Casimir bounds for Ni₁₆ as a tube of 4 stacked squares

All 16 sites are Ni²⁺ (s = 1). H = Σ J Sᵢ·Sⱼ over 28 bonds (model values, cm⁻¹):
J = 12 on 1–2, 1–4, 1–5, 2–3, 2–6, 3–4, 3–7, 4–8, 5–6, 5–8, 5–9, 6–7, 6–10, 7–8, 7–11, 8–12, 9–10, 9–12, 9–13, 10–11, 10–14, 11–12, 11–15, 12–16, 13–14, 13–16, 14–15, 15–16
Bound E₀, the lowest of its 4.3×10⁷ energies, by splitting H into solvable pieces.

Bounds are rounded outwards (lower ones down, upper ones up). Gaps, the slack and its shares come from the printed numbers.

If H is a sum of pieces, E₀ is at least the sum of their lowest eigenvalues. S(A) sums the spins on the sites A, so S(A)² = Σ s(s+1) + 2Σ Sᵢ·Sⱼ. Two such spins of sizes a and b, coupled to c (written a ⊗ b → c), have S(A)·S(B) = [c(c+1) − a(a+1) − b(b+1)]/2. Images are under the 16 symmetries generated by (1 2)(3 4)(5 6)(7 8)(9 10)(11 12)(13 14)(15 16), (2 4)(6 8)(10 12)(14 16) and (1 13)(2 14)(3 15)(4 16)(5 9)(6 10)(7 11)(8 12).

Minimizing each bond, E₀ ≥ −28×12×1×(1 + 1) = −672. That would need S₅·S(1,6,8,9) = −4×2 = −8, below its minimum −5.

A star is a site with some of its neighbours. A linear program shares the couplings among stars:
  6 S₅·S(1,6,8,9) ≥ −6×1×(4 + 1) = −30 [8 images]
  6 S₁·S(2,4,5) ≥ −6×1×(3 + 1) = −24 [8 images]
Pairs in several pieces get their full J: 2×6 = 12 on 1–2, 1–5, 5–6, 5–9 (and pairs equivalent by symmetry). So E₀ ≥ −8×30 − 8×24 = −432. Bicliques such as S(1,3)·S(2,4) gain nothing.

Any state's mean energy bounds E₀ from above. A collinear state with 2, 4, 5, 7, 10, 12, 13, 15 down satisfies every bond and gives −28×12 = −336. In a coupled state Sᵢ acts as gᵢS(A) (projection theorem), with g = 1 at first. Joining A to B adds the energy K times the product S(A)·S(B), where K = Σ J gᵢgⱼ over the bonds between them:
  Align S(1,3,8) to 3: g = 1/3.
  Align S(2,5,7,10) to 4: g = 1/4.
  Align S(11,14,16) to 3: g = 1/3.
  S(11,14,16) with S₁₅, 3 ⊗ 1 → 2: product (6 − 12 − 2)/2 = −4, K = 3×12×(1/3) = 12, energy −48; g scales by (12 − 4)/6 = 4/3 and −1/3.
  S₉ with S(11,14,15,16), 1 ⊗ 2 → 3: product (12 − 2 − 6)/2 = 2, K = 0, energy 0; g scales by (2 + 2)/12 = 1/3 and 2/3.
  S(2,5,7,10) with S₆, 4 ⊗ 1 → 3: product (12 − 20 − 2)/2 = −5, K = 4×12×(1/4) = 12, energy −60; g scales by (20 − 5)/12 = 5/4 and −1/4.
  S(9,11,14,15,16) with S₁₃, 3 ⊗ 1 → 2: product (6 − 12 − 2)/2 = −4, K = 12×(1/3) + 2×12×(8/27) = 100/9, energy −400/9; g scales by (12 − 4)/6 = 4/3 and −1/3.
  S(2,5,6,7,10) with S₁₂, 3 ⊗ 1 → 4: product (20 − 12 − 2)/2 = 3, K = 0, energy 0; g scales by (12 + 3)/20 = 3/4 and 1/4.
  S(1,3,8) with S₄, 3 ⊗ 1 → 2: product (6 − 12 − 2)/2 = −4, K = 3×12×(1/3) = 12, energy −48; g scales by (12 − 4)/6 = 4/3 and −1/3.
  S(1,3,4,8) with S(9,11,13,14,15,16), 2 ⊗ 2 → 4: product (20 − 6 − 6)/2 = 4, K = 0, energy 0; g scales by 1/2 and 1/2.
  S(1,3,4,8,9,11,13,14,15,16) with S(2,5,6,7,10,12), 4 ⊗ 4 → 0: product (0 − 20 − 20)/2 = −20, K = 8×12×(2/9)×(15/64) + 2×12×(2/9)×(1/4) + 3×12×(16/81)×(15/64) + 2×12×(16/81)×(1/4) = 248/27, energy −4960/27.
So E₀ ≤ −2×48 − 60 − 400/9 − 4960/27 = −10372/27, with S = 0.

method | certified E₀ | relative gap to −411.45
28 bonds | ≥ −672.00 | 63%
+ 120 stars | ≥ −432.00 | 5.0%
+ 16 bicliques | ≥ −432.00 | 5.0%
+ mixtures of S(A)², S(B)², S(A)·S(B) on pairs, ≤ 6 connected sites, stars or bicliques (0.2 s) | ≥ −432.00 | 5.0%
SDP, ⟨O†O⟩ ≥ 0 for O linear in the spins (16 moments, <0.1 s) | ≥ −672.01 | 63%
SDP, O quadratic (594 moments, 0.9 s) | ≥ −414.06 | 0.63%
collinear | ≤ −336.00 | 18%
coupled | ≤ −384.14 | 6.6%
matrix-product state (80 multiplets kept, S = 0, 2 s) | ≤ −411.45 | 0

Uncertified ⟨Sᵢ·Sⱼ⟩, averaged over images, in the matrix-product state (coupled state in brackets): −1.306 (−1.223) on 1–2, −1.216 (−1.156) on 1–5, −1.194 (−1.081) on 5–6, −1.139 (−1.082) on 5–9. The last split's slack, −411.45 + 432 = 20.55, divides among its pieces by how far their means in that state (from unrounded correlations) exceed their minima:
piece | mean | minimum | share with images
6 S₅·S(1,6,8,9) | −28.46 | −30 | 60%
6 S₁·S(2,4,5) | −22.98 | −24 | 40%